A few dressed operators in place of all of T1 and T2: 8 electrons in 6 orbitals of cis-diazene with its H1–N2–N3–H4 dihedral at 80°

cis-diazene (H₂N₂, SMILES [H]/N=N\[H], with its heavy atoms numbered from the left), turned about its N2–N3 bond so that the dihedral H1–N2–N3–H4 is 80° (from 0°). Bond lengths in Å: H1–N2 1.04; N2–N3 1.21. We keep 8 electrons in 6 localized RHF/def2-SVP orbitals, and freeze the other 8. Filled in the mean field: 1 = σ(H1–N2), 2 = sp(N2), 3 = sp(N3), 4 = π(N2–N3). Empty: 5 = π*(N2–N3), 6 = σ*(H1–N2).

H = Σ h_pq E_pq + ½ Σ (pq|rs)(E_pq E_rs − δ_qr E_ps), where E_pq = a_p†a_q + b_p†b_q, and a and b annihilate up and down electrons. Our bounds are for this finite model, defined by these rounded integrals, with h_pq = h_qp, (pq|rs) = (qp|rs) = (rs|pq) and all others zero. Repulsion integrals under 12 were replaced by their mean field. All energies are in millihartree.
h11 = −4038, h22 = −3885, h33 = −3428, h44 = −3732, h55 = −3570, h66 = −2951, h12 = −172, h13 = 130, h14 = 33, h15 = 20, h16 = 587, h23 = −85, h24 = −32, h25 = 28, h26 = −23, h34 = 32, h36 = −17, h45 = −238, h46 = −83, h56 = 51
(11|11) = 768, (11|22) = 527, (11|33) = 282, (11|44) = 436, (11|55) = 461, (11|66) = 668, (22|22) = 765, (22|33) = 325, (22|44) = 469, (22|55) = 508, (22|66) = 497, (33|33) = 765, (33|44) = 469, (33|55) = 508, (33|66) = 278, (44|44) = 533, (44|55) = 548, (44|66) = 405, (55|55) = 591, (55|66) = 428, (66|66) = 649
(12|12) = 32, (14|14) = 26, (15|15) = 31, (16|16) = 165, (24|24) = 27, (25|25) = 40, (26|26) = 29, (34|34) = 27, (35|35) = 40, (36|36) = 12, (45|45) = 175, (46|46) = 15, (56|56) = 18
(11|12) = 13, (11|15) = −20, (11|16) = −69, (11|25) = −14, (11|26) = −30, (11|36) = 33, (11|45) = 132, (11|46) = −16, (22|12) = 37, (22|13) = −13, (22|16) = −135, (22|36) = 13, (22|45) = 146, (22|46) = 20, (22|56) = 25, (33|12) = −14, (33|16) = −44, (33|26) = 21, (33|36) = −60, (33|45) = −146, (33|46) = 20, (44|13) = −15, (44|16) = −91, (44|26) = 14, (44|46) = 16, (55|13) = −14, (55|16) = −109, (55|36) = −16, (55|46) = 17, (66|14) = −13, (66|15) = −20, (66|16) = −20, (66|26) = −26, (66|36) = 33, (66|45) = 112, (66|46) = −12
(12|16) = −12, (12|26) = −21, (12|45) = 16, (13|16) = 15, (14|15) = 27, (14|16) = −19, (14|25) = 15, (14|56) = −15, (15|24) = 13, (15|25) = 19, (15|46) = −12, (15|56) = −18, (16|45) = −52, (16|46) = −12, (24|25) = 31, (34|35) = −31, (36|45) = 28, (46|56) = 14

Can we bound the energy E of the lowest singlet to within 0.4 with a few well-chosen sums of cubic operators? The variational 2-RDM (two-electron reduced density matrix) lower bound, or bootstrap, is a semidefinite program. Its unknowns are the one- and two-body moments (expectation values), and it minimizes ⟨H⟩ under conditions that the true state meets. The moments that it finds, the minimizer, need not be those of any state. They can be taken real, and averaged over spin rotations. We start with the sum rules ⟨N⟩ = 8, ⟨E_pq N⟩ = 8⟨E_pq⟩ and ⟨S²⟩ = 0, and with ⟨O†O⟩ ≥ 0 for every O that removes two electrons (the P condition), adds two (Q) or moves one (G). The three-index conditions T1 and T2 are large, so we impose them only on a few chosen operators, such as eigenvectors of their matrices at the current minimizer. Each can give a separate inequality, or a row of a small matrix, which covers their combinations too. At each step we try further conditions, shortlist them by their results, and from that list keep the cheapest that meets the target, or else the cheapest that gains at least three quarters as much as the best.

For orbital 1, say, α1 = a1†a1, β1 = b1†b1, α1′ = 1 − α1, n1 = E11, m1 = 2 − n1, S1 is its spin, and z1 and d1 project on zero and double occupation. A configuration lists the number of electrons in each orbital. The upper bound comes from a trial state, here the lowest singlet eigenvector, at −17593.206. Its main configurations, with their weights rounded down, are 222200 92.9%, 222020 4.7%, 022202 0.79%, 122111 0.29%, 220220 0.18%, 202220 0.16%. Numbers are computed in floating point unless they are called proved. Proved bounds are rounded outwards. Unproved energies and gains can be off by 1 in their last digit, as we round them so that they add up. Working uses the printed numbers, an expectation value given without working uses the unrounded moments, and a 0 may be a small number rounded.

Step 1. P, Q and G give −17596.934, which leaves a gap of 3.728. We show a few of the moments, rounded, in units of 10⁻⁴. We mostly pick ones that differ a lot from the trial state's, or that a test below depends on.
moment | meaning | trial state | minimizer
d6 | σ*(H1–N2) doubly occupied | 96 | 118
n5 | electrons in π*(N2–N3) | 1176 | 1269
m1n5 | holes in σ(H1–N2) times electrons in π*(N2–N3) | 85 | 203
n5n6 | electrons in π*(N2–N3) times electrons in σ*(H1–N2) | 82 | 257
S5·S6 | spin correlation of π*(N2–N3) and σ*(H1–N2) | −30 | −43
E61² | a pair from σ(H1–N2) to σ*(H1–N2) | −1834 | −1970
E51E64 | electrons from σ(H1–N2) to π*(N2–N3) and from π(N2–N3) to σ*(H1–N2) | 208 | 471
Against the trial state, the minimizer changes the terms of H that move no electrons by +6.10. Among the others, it saves most on moving a pair from σ(H1–N2) to σ*(H1–N2) (−2.24), then two electrons from σ(H1–N2) and π(N2–N3) to π*(N2–N3) and σ*(H1–N2) (−1.40), then a pair from π(N2–N3) to π*(N2–N3) (−0.94).
With K = n5 + n6 electrons excited, ⟨K(K − 1)⟩/⟨K⟩ would be 1 for double excitations alone. It is 1.03 in the trial state and 1.23 in the minimizer, whose excitations come in larger bunches.

Erdahl's T1 condition is ⟨O†O + OO†⟩ ≥ 0 for any sum O of products of three annihilators. The three-body terms cancel. T2 is like T1, but for products of a creator followed by two annihilators.
We count one eigenvector for each spin multiplet, and mark the quartets with a star. T1's lowest eigenvalues are −29, −24, −22, −19, −18, −15, −9.5, −6.6. T2's lowest eigenvalues are −54, −48, −48, −46, −42, −39, −38, −36. The lowest eigenvector of T2 begins 0.34 a5†a6b4 + 0.33 a6†b5a5 + 0.30 a4†b4a1 − 0.22 a6†b6a1 − 0.22 a5†b6a4. These terms carry 41% of its weight, and on their own give ⟨O†O + OO†⟩ = 125, so the small terms are what makes it negative.

To find the numbered tests, we scan thousands of simple three-index inequalities at the minimizer, and pick a few that it breaks, favouring short ones with a large estimated gain.

(1) This tests the amplitude for moving two electrons from sp(N3) and π*(N2–N3) to π(N2–N3) and σ*(H1–N2) with the T2 operators u = b6†a5a6, v = b4†a4a5 and w = b3†a4a6, writing (u,v) for ⟨u†v + vu†⟩.
(u,u) = ⟨α5α6β6′ + α5′α6′β6⟩ = ⟨β6 + α5α6 − α5β6 − α6β6⟩ = 144 + 50 − 79 − 118 = −3, which is already impossible
(v,v) = ⟨α4β4′α5 + α4′β4α5′⟩ = ⟨α4′ − α4′β4′ − α4′α5 + β4′α5⟩ = 544 − 510 − 537 + 528 = 25
(w,w) = ⟨β3′α4α6 + β3α4′α6′⟩ = ⟨α4′ − β3′α4′ + β3′α6 − α4′α6⟩ = 544 − 9 + 15 − 36 = 514
(u,v) = ⟨a4†b6†b4a6⟩ = −8
(u,w) = ⟨−a4†b6†b3a5⟩ = −47
(v,w) = ⟨−a6†b4†b3a5⟩ = −23
For O = 8u + 2v + w, (O,O) = 64(−3) + 4(25) + 514 + 32(−8) + 16(−47) + 4(−23) = −678, which is impossible. The trial state gives 479.

T2′ extends T2 by letting each of its two squares add its own single annihilators, on any of the same orbitals, to O. Three sets in braces give the orbitals for each of O's three factors. Eigenvectors halfway to the trial state are taken at the mean of its moments and the minimizer's. Hastings's perturbative operators are [T, a_p] for empty p and [T†, a_p] for filled p, where T = ½ Σ (pi|qj) E_pi E_qj/(ε_i + ε_j − ε_p − ε_q), over filled i, j and empty p, q, has the double excitations of first-order perturbation theory, and ε is the diagonal of the Fock matrix.
A condition's cost is its number of Lagrange multipliers: one for an equation or inequality, and r(r + 1)/2 for each spin block with r rows, which makes 2034 for P, Q and G. Its gain is the rise in the bound when we add it and solve again.
To search for good orbitals for a type of condition, we estimate the gains of many choices, solve with up to three of the most promising, and list the best. Other candidates may just take the orbitals of a numbered test. In all we solve with 14 conditions, and list 12.
condition | cost | gain
lowest T1 eigenvector | 1 | 0.279
6 lowest T1 eigenvectors as separate inequalities | 6 | 0.501
6 lowest T2 eigenvectors as separate inequalities | 6 | 0.980
(1) with any coefficients | 6 | 0.079
6 lowest T1 eigenvectors as one matrix | 21 | 0.671
6 lowest T1 eigenvectors halfway to the trial state as one matrix | 21 | 0.799
6 lowest T2 eigenvectors as one matrix | 21 | 1.131
6 lowest T2 eigenvectors halfway to the trial state as one matrix | 21 | 1.328
T2 on {5,6}†{6}{1,4,6} | 65 | 0.076
12 lowest T2 eigenvectors as one matrix | 67 | 1.515
T2′ on the commutators [H, a_p] | 171 | 0.000
T2′ on the perturbative operators | 171 | 0.265
We keep the 6 lowest T2 eigenvectors halfway to the trial state as one matrix, and the gap falls to 2.400.

Step 2.
moment | meaning | trial state | minimizer
z1 | σ(H1–N2) empty | 89 | 98
m1n5 | holes in σ(H1–N2) times electrons in π*(N2–N3) | 85 | 175
n5n6 | electrons in π*(N2–N3) times electrons in σ*(H1–N2) | 82 | 207
E61² | a pair from σ(H1–N2) to σ*(H1–N2) | −1834 | −1927
E41E42 | electrons from σ(H1–N2) to π(N2–N3) and from sp(N2) to π(N2–N3) | 8 | 58

T1's lowest eigenvalues are −24, −17, −12, −11, −7.9, −6.1, −2.1, −0.3. T2's lowest eigenvalues are −41, −36, −32, −30, −29*, −27, −25, −25*. The lowest eigenvector of T2 begins 0.32 a6†b6a5 + 0.31 a6†b5a5 − 0.25 a6†a6b5 − 0.24 a5†b5a4 − 0.22 a5†b5a5. These terms carry 37% of its weight, and on their own give ⟨O†O + OO†⟩ = 86.

(2) This tests the amplitude for moving a pair from sp(N2) to π(N2–N3) with the T2 operators u = b1†a1a4, v = b2†a1a4 and w = b4†a1a2.
(u,u) = ⟨α1β1′α4 + α1′β1α4′⟩ = ⟨β1′ − α1′β1′ + α1′α4′ − β1′α4′⟩ = 121 − 98 + 14 − 34 = 3
(v,v) = ⟨α1β2′α4 + α1′β2α4′⟩ = ⟨β2′ − α1′β2′ + α1′α4′ − β2′α4′⟩ = 54 − 10 + 14 − 13 = 45
(w,w) = ⟨α1α2β4′ + α1′α2′β4⟩ = ⟨β4′ + α1′α2′ − α1′β4′ − α2′β4′⟩ = 535 + 10 − 34 − 13 = 498
(u,v) = ⟨−b2†b1 + b2†b1α1′ + b2†b1α4′⟩ = −32 + 11 + 12 = −9
(u,w) = ⟨−a4†b4†b1a2⟩ = −29
(v,w) = ⟨−a4†b4†b2a2⟩ = −98
For O = 7u + 3v + w, (O,O) = 49(3) + 9(45) + 498 + 42(−9) + 14(−29) + 6(−98) = −322, which is impossible. The trial state gives 371.

We solve with 11 conditions, and list 10.
condition | cost | gain
lowest T1 eigenvector | 1 | 0.094
6 lowest T1 eigenvectors as separate inequalities | 6 | 0.186
6 lowest T2 eigenvectors as separate inequalities | 6 | 0.464
(2) with any coefficients | 6 | 0.040
12 lowest T2 eigenvectors as separate inequalities | 12 | 0.569
6 lowest T2 eigenvectors as one matrix | 16 | 0.513
6 lowest T1 eigenvectors as one matrix | 21 | 0.267
6 lowest T1 eigenvectors halfway to the trial state as one matrix | 21 | 0.296
T2 on {1,4}†{1}{1,5,6} | 65 | 0.017
6 lowest T2 eigenvectors in one matrix with those kept | 67 | 0.731
We keep the 12 lowest T2 eigenvectors as separate inequalities, and the gap falls to 1.831.

Step 3.
moment | meaning | trial state | minimizer
m3 | holes in sp(N3) | 70 | 108
n5 | electrons in π*(N2–N3) | 1176 | 1244
n5n6 | electrons in π*(N2–N3) times electrons in σ*(H1–N2) | 82 | 157
E54 | an electron from π(N2–N3) to π*(N2–N3) | 25 | 21
E61² | a pair from σ(H1–N2) to σ*(H1–N2) | −1834 | −1897

T1's lowest eigenvalues are −9.9, −9.1, −7.7, −6.2, −4.0, −3.2, −1.2, −0.6. T2's lowest eigenvalues are −23, −20, −20, −19, −18, −17*, −16, −16. The lowest eigenvector of T2 begins 0.38 a5†b6a1 − 0.37 a5†a6b1 − 0.26 a5†b5a5 + 0.22 a1†b5a1 + 0.20 a3†b6a1. These terms carry 44% of its weight, and on their own give ⟨O†O + OO†⟩ = 463.

condition | cost | gain
6 lowest T1 eigenvectors as separate inequalities | 6 | 0.159
6 lowest T2 eigenvectors as separate inequalities | 6 | 0.207
5 lowest T1 eigenvectors halfway to the trial state as one matrix | 15 | 0.183
6 lowest T2 eigenvectors as one matrix | 16 | 0.241
6 lowest T2 eigenvectors halfway to the trial state as one matrix | 16 | 0.278
6 lowest T1 eigenvectors as one matrix | 21 | 0.198
8 lowest T1 eigenvectors as one matrix | 36 | 0.211
6 lowest T2 eigenvectors in one matrix with those kept | 220 | 0.584
We keep the 6 lowest T2 eigenvectors in one matrix with those kept, and the gap falls to 1.247.

Step 4.
moment | meaning | trial state | minimizer
m2 | holes in sp(N2) | 75 | 101
m3 | holes in sp(N3) | 70 | 94
n5 | electrons in π*(N2–N3) | 1176 | 1251
E54² | a pair from π(N2–N3) to π*(N2–N3) | −4257 | −4313
E61² | a pair from σ(H1–N2) to σ*(H1–N2) | −1834 | −1874
Against the trial state, the minimizer changes the terms of H that move no electrons by +2.90. Among the others, it saves most on moving a pair from π(N2–N3) to π*(N2–N3) (−0.98), then a pair from σ(H1–N2) to σ*(H1–N2) (−0.66), then an electron from σ(H1–N2) to sp(N2) (−0.51).

T1's lowest eigenvalues are −6.4, −3.8, −3.1, −2.6, −1.8. T2's lowest eigenvalues are −10, −10, −9.4, −9.1, −8.4, −8.3, −8.0, −7.9*. The lowest eigenvector of T2 begins 0.36 a5†b5a5 − 0.22 a5†a6b5 + 0.21 a1†a5b1 − 0.21 a1†b5a1 + 0.20 a1†a5b2. These terms carry 31% of its weight, and on their own give ⟨O†O + OO†⟩ = 423.

condition | cost | gain
lowest T1 eigenvector | 1 | 0.091
5 lowest T1 eigenvectors as separate inequalities | 5 | 0.109
6 lowest T2 eigenvectors as separate inequalities | 6 | 0.243
12 lowest T2 eigenvectors as separate inequalities | 12 | 0.257
5 lowest T1 eigenvectors as one matrix | 15 | 0.129
6 lowest T2 eigenvectors as one matrix | 21 | 0.311
T2 on {1,2,3}†{6}{1,2} | 99 | 0.027
6 lowest T2 eigenvectors in one matrix with those kept | 361 | 0.419
We keep the 6 lowest T2 eigenvectors in one matrix with those kept, and the gap falls to 0.828.

Step 5.
moment | meaning | trial state | minimizer
m2 | holes in sp(N2) | 75 | 86
m3 | holes in sp(N3) | 70 | 81
m3n6 | holes in sp(N3) times electrons in σ*(H1–N2) | 18 | 37
E54² | a pair from π(N2–N3) to π*(N2–N3) | −4257 | −4277
E61² | a pair from σ(H1–N2) to σ*(H1–N2) | −1834 | −1856

T1's lowest eigenvalues are −5.1, −1.6, −1.3, −0.7. T2's lowest eigenvalues are −6.8, −6.4, −6.1, −5.9, −5.7, −5.2, −5.2*, −5.0. The lowest eigenvector of T2 begins 0.42 a6†b6a6 − 0.24 b1†b6b3 − 0.23 a3†b4a1 − 0.18 a3†b6a1 + 0.17 a3†a6b1. These terms carry 35% of its weight, and on their own give ⟨O†O + OO†⟩ = 37.

condition | cost | gain
lowest T1 eigenvector | 1 | 0.053
lowest T2 eigenvector | 1 | 0.069
4 lowest T1 eigenvectors as separate inequalities | 4 | 0.055
6 lowest T2 eigenvectors as separate inequalities | 6 | 0.122
4 lowest T1 eigenvectors as one matrix | 10 | 0.062
6 lowest T2 eigenvectors as one matrix | 21 | 0.135
6 lowest T2 eigenvectors in one matrix with those kept | 538 | 0.216
We keep the 6 lowest T2 eigenvectors in one matrix with those kept, and the gap falls to 0.612.

Step 6.
moment | meaning | trial state | minimizer
m3 | holes in sp(N3) | 70 | 78
n6 | electrons in σ*(H1–N2) | 249 | 260
n5n6 | electrons in π*(N2–N3) times electrons in σ*(H1–N2) | 82 | 105
E21 | an electron from σ(H1–N2) to sp(N2) | 52 | 59
E54 | an electron from π(N2–N3) to π*(N2–N3) | 25 | −37

T1's lowest eigenvalues are −2.1, −0.8, 0.0. T2's lowest eigenvalues are −4.5, −4.2, −3.8, −3.5, −3.4, −3.3, −3.2*, −3.0*. The lowest eigenvector of T2 begins 0.31 b1†b5b4 − 0.22 a5†b5a5 − 0.20 a6†b6a6 + 0.19 a1†a5b4 + 0.18 a5†a6b5. These terms carry 25% of its weight, and on their own give ⟨O†O + OO†⟩ = 38.

condition | cost | gain
lowest T1 eigenvector halfway to the trial state | 1 | 0.015
lowest T1 eigenvector | 1 | 0.014
3 lowest T1 eigenvectors as separate inequalities | 3 | 0.014
3 lowest T1 eigenvectors as one matrix | 6 | 0.019
6 lowest T2 eigenvectors as separate inequalities | 6 | 0.068
6 lowest T2 eigenvectors as one matrix | 21 | 0.082
12 lowest T2 eigenvectors as one matrix | 51 | 0.107
6 lowest T2 eigenvectors in one matrix with those kept | 751 | 0.137
We keep the 12 lowest T2 eigenvectors as one matrix, and the gap falls to 0.505.

We stop here, at our limit of six steps.

These six additions cost 1203, and fall short of the target. Leaving out each addition in turn would lose 0.000, 0.000, 0.000, 0.000, 0.277 and 0.107. For comparison, P, Q and G would leave 2.227 with all of T1 at a cost of 2695, or 0.051 with all of T2′ at a cost of 30201.

For the conditions that we kept, the Lagrange multipliers write H as a constant plus terms with nonnegative expectation values (a sum-of-squares certificate, too long to print). Rounding them and the trial state, checking in exact arithmetic and rounding the result outwards proves −17593.711 ≤ E ≤ −17593.205.
Evaluating the certificate in the trial state shows where the remaining gap is, rounded so as to add up: 0.030 in P, 0.067 in Q, 0.087 in G, 0.024 in step 4's addition, 0.240 in step 5's addition and 0.057 in step 6's addition. The other conditions have under 0.001 each.